Ising model on the square lattice of alternating rows, with J₁, J₁′, J₁″, W and h

The infinite square lattice of alternating rows consists of the integer points (x, y), of type A for even y and B for odd y, with metric R² = x² + y². Each site has a spin σ = ±1, and H = Σ J σᵢσⱼ + Σ W σᵢσⱼσₖ − Σ h σᵢ, counting each pair once, with couplings labelled by symmetry class. W acts on every image of the right triangle (0,0), (0,1), (1,1) (2 per site).

class | R² | example | pairs per site
1 | 1 | (0,0) to (0,1), A–B | 1
1′ | 1 | (0,0) to (1,0), A–A | 1/2
1″ | 1 | (0,1) to (1,1), B–B | 1/2

Bound the ground-state energy per site, E₀, for (J₁, J₁′, J₁″, W, h) = (4, 4, 3, 1, 1), (4, 3, −3, 1, 9) and (3, −1, 1, 1, 5).

With spatial averages M = ⟨σ⟩, C = ⟨σᵢσⱼ⟩ and T = ⟨σᵢσⱼσₖ⟩, the energy per site is E = J₁C₁ + (1/2)J₁′C₁′ + (1/2)J₁″C₁″ + 2WT − (1/2)hM_A − (1/2)hM_B. An inequality that holds in every state of a small cluster can be averaged over all the cluster's symmetry images. That makes it a linear constraint on these moments in any configuration, periodic or not. Below, a, b, c, … are the values on a cluster's sites, in order, and brackets give the classes of their pairs. Each step adds a constraint that the last optimum violates, and minimizes E again. The steps were picked from a wider search, with the final certificate known.

For (4, 4, 3, 1, 1), E = −(1/2)M_A − (1/2)M_B + 4C₁ + 2C₁′ + (3/2)C₁″ + 2T. Term by term, E ≥ −21/2 at the moments (M_A, M_B, C₁, C₁′, C₁″, T) = (1, 1, −1, −1, −1, −1).
On the pair a (0,0), b (0,1) [types AB; in class 1], L₁ = ⟨(1−a)(1−b)⟩ = 1 − M_A − M_B + C₁ ≥ 0. It was −2 at the last optimum; now linear programming gives E ≥ −19/2 at (1, −1, −1, −1, −1, −1).
On (0,0), (1,0) [types AA; in class 1′], L₂ = ⟨(1−a)(1−b)⟩ = 1 − 2M_A + C₁′ ≥ 0. It was −2, but (0, 0, −1, −1, −1, −1) still reaches −19/2.
On the right triangle a (0,0), b (0,1), c (1,1) [types ABB; ab in class 1; abc in T], ⟨(1−a)(1−b)(1+c) + (1+a)(1+b)(1+c)⟩ = 2 + 2M_B + 2C₁ + 2T, so L₃ = 1 + M_B + C₁ + T ≥ 0. It was −1, but (−1, 1, −1, −1, −1, −1) still reaches −19/2.
On (0,1), (1,1) [types BB; in class 1″], L₄ = ⟨(1−a)(1−b)⟩ = 1 − 2M_B + C₁″ ≥ 0. It was −2; now E ≥ −15/2 at (0, 0, −1, −1, −1, 0).
The certificate is E + 15/2 = (1/2)L₁ + 2L₃ + L₄ + (3/2)(1 + C₁) + 2(1 + C₁′) + (1/2)(1 + C₁″), in which no term is negative. From above, a search of periodic cells suggests σ = −1 only where x + y ≡ 0 mod 2 (4-site cell). Per cell 4 of 4, 2 of 2 and 2 of 2 pairs are antiparallel, which matches the optimum, so E₀ = −15/2.
Relative to the ordering energy (a uniformly random configuration’s energy minus this one’s), 15/2, the gap went 40%, 27%, 27%, 27%, 0, and dropping one constraint reopens it to 27% (L₃) or 27% (L₄). Dropping just L₁ costs nothing. The simpler choice of σ = −1 on type A and σ = +1 on type B has moments (−1, 1, −1, 1, 1, −1), so the certificate's nonzero terms are 1 + C₁′ = 2 and 1 + C₁″ = 2, and it lies 2·2 + (1/2)·2 = 5 above the lower bound.

For (4, 3, −3, 1, 9), E = −(9/2)M_A − (9/2)M_B + 4C₁ + (3/2)C₁′ − (3/2)C₁″ + 2T. With L₁ to L₄, E ≥ −19/2 at (0, 1, 0, −1, 1, −1).
On (0,0), (0,1), (1,1) [types ABB; bc in class 1″; abc in T], ⟨(1−a)(1−b)(1+c) + (1−a)(1+b)(1−c)⟩ = 2 − 2M_A − 2C₁″ + 2T, so L₅ = 1 − M_A − C₁″ + T ≥ 0. It was −1; now E ≥ −9 at (−1, 1, −1, −1, 1, −1).
On the sites of L₂, L₆ = ⟨(1+a)(1+b)⟩ = 1 + 2M_A + C₁′ ≥ 0. It was −2; now E ≥ −31/4 at (0, 1/2, −1/2, −1, 0, −1).
On the square a (0,0), b (1,0), c (0,1), d (1,1) [types AABB], add these lines, whose means follow the arrows:
  ab → C₁′
  acd + bcd → 2T
Over 2⁴ states the least sum is −1, so L₇ = 1 + C₁′ + 2T ≥ 0. It was −2; now E ≥ −15/2 at (0, 1, 0, −1, 1, 0).
The certificate is E + 15/2 = 4L₁ + (1/4)L₂ + L₇ + (1/2)(1 − M_B) + (1/4)(1 + C₁′) + (3/2)(1 − C₁″). Take σ = −1 only where 2x + y ≡ 0 mod 4 (4-site cell). Per cell 2 of 4, 2 of 2 and 0 of 2 pairs are antiparallel, which matches the optimum, so E₀ = −15/2.
Relative to the ordering energy, 15/2, the gap went 27%, 20%, 3.3%, 0, and dropping one constraint reopens it to 53% (L₁) or 3.3% (L₇). Dropping just L₂ costs nothing. For general couplings the multipliers are J₁ on L₁, (h − 2J₁)/4 on L₂, W on L₇, (h − 2J₁)/2 on (1 − M_B), (2J₁ + 2J₁′ − 4W − h)/4 on (1 + C₁′) and −J₁″/2 on (1 − C₁″). Varying h alone, the proof holds for 8 ≤ h ≤ 10.

For (3, −1, 1, 1, 5), E = −(5/2)M_A − (5/2)M_B + 3C₁ − (1/2)C₁′ + (1/2)C₁″ + 2T. With L₁ to L₇, E ≥ −11/2 at (1, 0, 0, 1, −1, −1).
The certificate is E + 11/2 = (5/2)L₁ + (1/2)L₃ + (1/4)L₄ + (1/2)(1 − C₁′) + (1/4)(1 + C₁″) + (3/2)(1 + T). Take σ = −1 only where 2x + y ≡ 1 mod 4 (4-site cell). Per cell 2 of 4, 0 of 2 and 2 of 2 pairs are antiparallel, which matches the optimum, so E₀ = −11/2.
Relative to the ordering energy, 11/2, dropping one constraint reopens the gap to 39% (L₁), 9.1% (L₃) or 9.1% (L₄). For general couplings the multipliers are h/2 on L₁, (2J₁ − h)/2 on L₃, (2J₁ − h)/4 on L₄, −J₁′/2 on (1 − C₁′), (2J₁″ + h − 2J₁)/4 on (1 + C₁″) and (4W + h − 2J₁)/2 on (1 + T). Varying h alone, the proof holds for 4 ≤ h ≤ 6. Below 4 the structure is beaten by σ = −1 on type A and σ = +1 on type B, with moments (−1, 1, −1, 1, 1, −1).

The searches whose results were kept took 0.4 s.